Young-diagram inequalities for the SU(4) dimerized J₁–J₂ chain

For each n ∈ ℤ, the sites aₙ and bₙ have four states (colours), P swaps two sites, and

H = Σₙ [2 P(aₙ, bₙ) + P(bₙ, aₙ₊₁) + 3 [P(aₙ, aₙ₊₁) + P(bₙ, bₙ₊₁)]].

Bound the ground-state energy per cell, e, in exact rationals.

Bounds and percentage ranges are rounded outwards (lower ends down, upper ends up), but values after ≈ are rounded to the nearest. The gap and percentages come from the printed bounds.

Averaged over n, let x = ⟨P(aₙ, bₙ)⟩, y = ⟨P(bₙ, aₙ₊₁)⟩ and z = ⟨P(aₙ, aₙ₊₁) + P(bₙ, bₙ₊₁)⟩/2, so that e = 2x + y + 6z. A block here is two groups of sites, with one coupling inside each and one between them. The sum P(A) of all swaps in a group equals Σ(column − row) over the boxes of its Young diagram, which has at most four rows and is written by row lengths. The swaps across are P(A; B) = P(A ∪ B) − P(A) − P(B), and α⊗β → γ gives the diagrams of A, B and A ∪ B. A block's lowest level, averaged over its images under the lattice's symmetries, is a linear inequality on the means, and a linear program combines these.

Single bonds give x ≥ −1, y ≥ −1 and z ≥ −1, so e ≥ −2 − 1 − 6 = −9. Such blocks of three or four gain nothing in x, y and z alone.

Blocks of up to five sites:
- 2P(b₁, a₂; a₁) − P(b₁, a₂) is least for [11]⊗[1] → [111], at 2(−3 + 1) − (−1) = −3, tied with [2]⊗[1] → [21], so 2x − y + 2z ≥ −3.
- P(a₁, b₁, b₂, a₃; a₂) is least for [211]⊗[1] → [2111], at −5 + 2 = −3, so x + y + 2z ≥ −3 (the last optimum had −4).
Then e = (1/3)(2x − y + 2z) + (4/3)(x + y + 2z) + (8/3)z ≥ −1 − 4 − 8/3 = −23/3 ≈ −7.6667. An optimal point is x = −2/3, y = −1/3, z = −1. Such blocks of six gain nothing in x, y and z alone.

Bring in the uncoupled p = ⟨P(aₙ, aₙ₊₂) + P(bₙ, bₙ₊₂)⟩/2, which must cancel in the end:
- P(a₁, a₂, b₂, b₃; b₁, a₃) is least for [211]⊗[2] → [2211], at −5 + 2 − 1 = −4, tied with [22]⊗[11] → [2211], [22]⊗[2] → [222] and [31]⊗[11] → [3111], so x + y + z + p ≥ −2.
- 2P(a₁, a₃; a₂) − P(a₁, a₃) is least for [11]⊗[1] → [111], at 2(−3 + 1) − (−1) = −3, tied with [2]⊗[1] → [21], so 4z − p ≥ −3.
Then e = (4/7)x + (1/7)(2x − y + 2z) + (8/7)(x + y + z + p) + (8/7)(4z − p) ≥ −4/7 − 3/7 − 16/7 − 24/7 = −47/7 ≈ −6.7143. An optimal point is x = −1, y = −3/7, z = −5/7, p = 1/7.

Bring in the uncoupled q = ⟨P(aₙ, bₙ₊₁)⟩, which must cancel in the end:
- 3P(a₁, b₂, a₃; a₂) − P(a₁, b₂, a₃) is least for [111]⊗[1] → [1111], at 3(−6 + 3) − (−3) = −6, tied with [21]⊗[1] → [211] and [3]⊗[1] → [31], so 3x − y + 6z − p − q ≥ −6.
- 2P(a₁, b₂; b₁) − P(a₁, b₂) is least for [11]⊗[1] → [111], at 2(−3 + 1) − (−1) = −3, tied with [2]⊗[1] → [21], so 2x + 2z − q ≥ −3.
- P(a₁, b₁, a₃, b₃; a₂, b₂) is least for [211]⊗[2] → [2211], at −5 + 2 − 1 = −4, tied with [22]⊗[11] → [2211], [22]⊗[2] → [222] and [31]⊗[11] → [3111], so y + 2z + q ≥ −2.
Then e = (6/7)(x + y + z + p) + (2/7)(3x − y + 6z − p − q) + (1/7)(2x + 2z − q) + (3/7)(y + 2z + q) + (4/7)(4z − p) ≥ −12/7 − 12/7 − 3/7 − 6/7 − 12/7 = −45/7 ≈ −6.4286. An optimal point is x = −5/7, y = −5/7, z = −5/7, p = 1/7, q = 1/7.

All two-group blocks of up to six among seven consecutive sites (ordered a₁, b₁, a₂, …), with 9 unknowns, give e ≥ −141/22 ≈ −6.4091 from 6 inequalities, a separate certificate that is not printed. The uncoupled p and q were picked with hindsight, by trying subsets of the means in this program's certificate.

From above, take products of antisymmetrized blocks. A swap is −1 inside one, and between blocks its mean is the chance of equal colours. Periods of 1, 2, 3 and 4 cells were searched.
- Single sites, repeated every two cells: give colour 1 to a₁, colour 2 to b₁, colour 3 to a₂ and colour 4 to b₂. Then x = 0, y = 0 and z = 0, so e ≤ 0.
- Pairs, repeated every four cells: antisymmetrize a₁a₂ in colours {1, 2}, b₁b₂ in colours {3, 4}, a₃a₄ in colours {3, 4} and b₃b₄ in colours {1, 2}. Then x = 0, y = (2×0 + 2×1/2)/4 = 1/4 and z = (−4×1 + 4×0)/8 = −1/2, so e ≤ −11/4 = −2.75.
- Up to four sites, repeated every two cells: antisymmetrize a₁b₁a₂b₂ in a singlet. Then x = −1, y = (−1 + 1/4)/2 = −3/8 and z = (−2×1 + 2×1/4)/4 = −3/8, so e ≤ −37/8 = −4.625.

Numerically, weighted clusters of 8 sites certify e ≥ −5.899 (4 s), and a matrix-product state of bond dimension 32 certifies e ≤ −5.260 (5 s). The gap between the rational bounds −141/22 (from all two-group blocks) and −37/8 is 1.78, about 24% of the best upper bound's depth below the infinite-temperature energy of 2.25. By the numerical bounds, the rational lower bound's own error is 28 to 65% of that gap.

The matrix-product state has x = −0.842, y = −0.268, z = −0.552, p = 0.207 and q = −0.197 (uncertified).

With coupling J on the z bonds, e = 2x + y + 2Jz. Keep to coupled pairs. Other blocks then matter too:
- 2P(a₁, a₂; b₁) − P(a₁, a₂) is least for [11]⊗[1] → [111], at 2(−3 + 1) − (−1) = −3, tied with [2]⊗[1] → [21], so 2x + 2y − z ≥ −3.

J | optimal x, y, z | e ≥
0 to 1 | −1, −4/5, −3/5 | −14/5 − (6/5)J
1 to 5/3 | −1, −1/2, −3/4 | −5/2 − (3/2)J
5/3 to 8 | −2/3, −1/3, −1 | −5/3 − 2J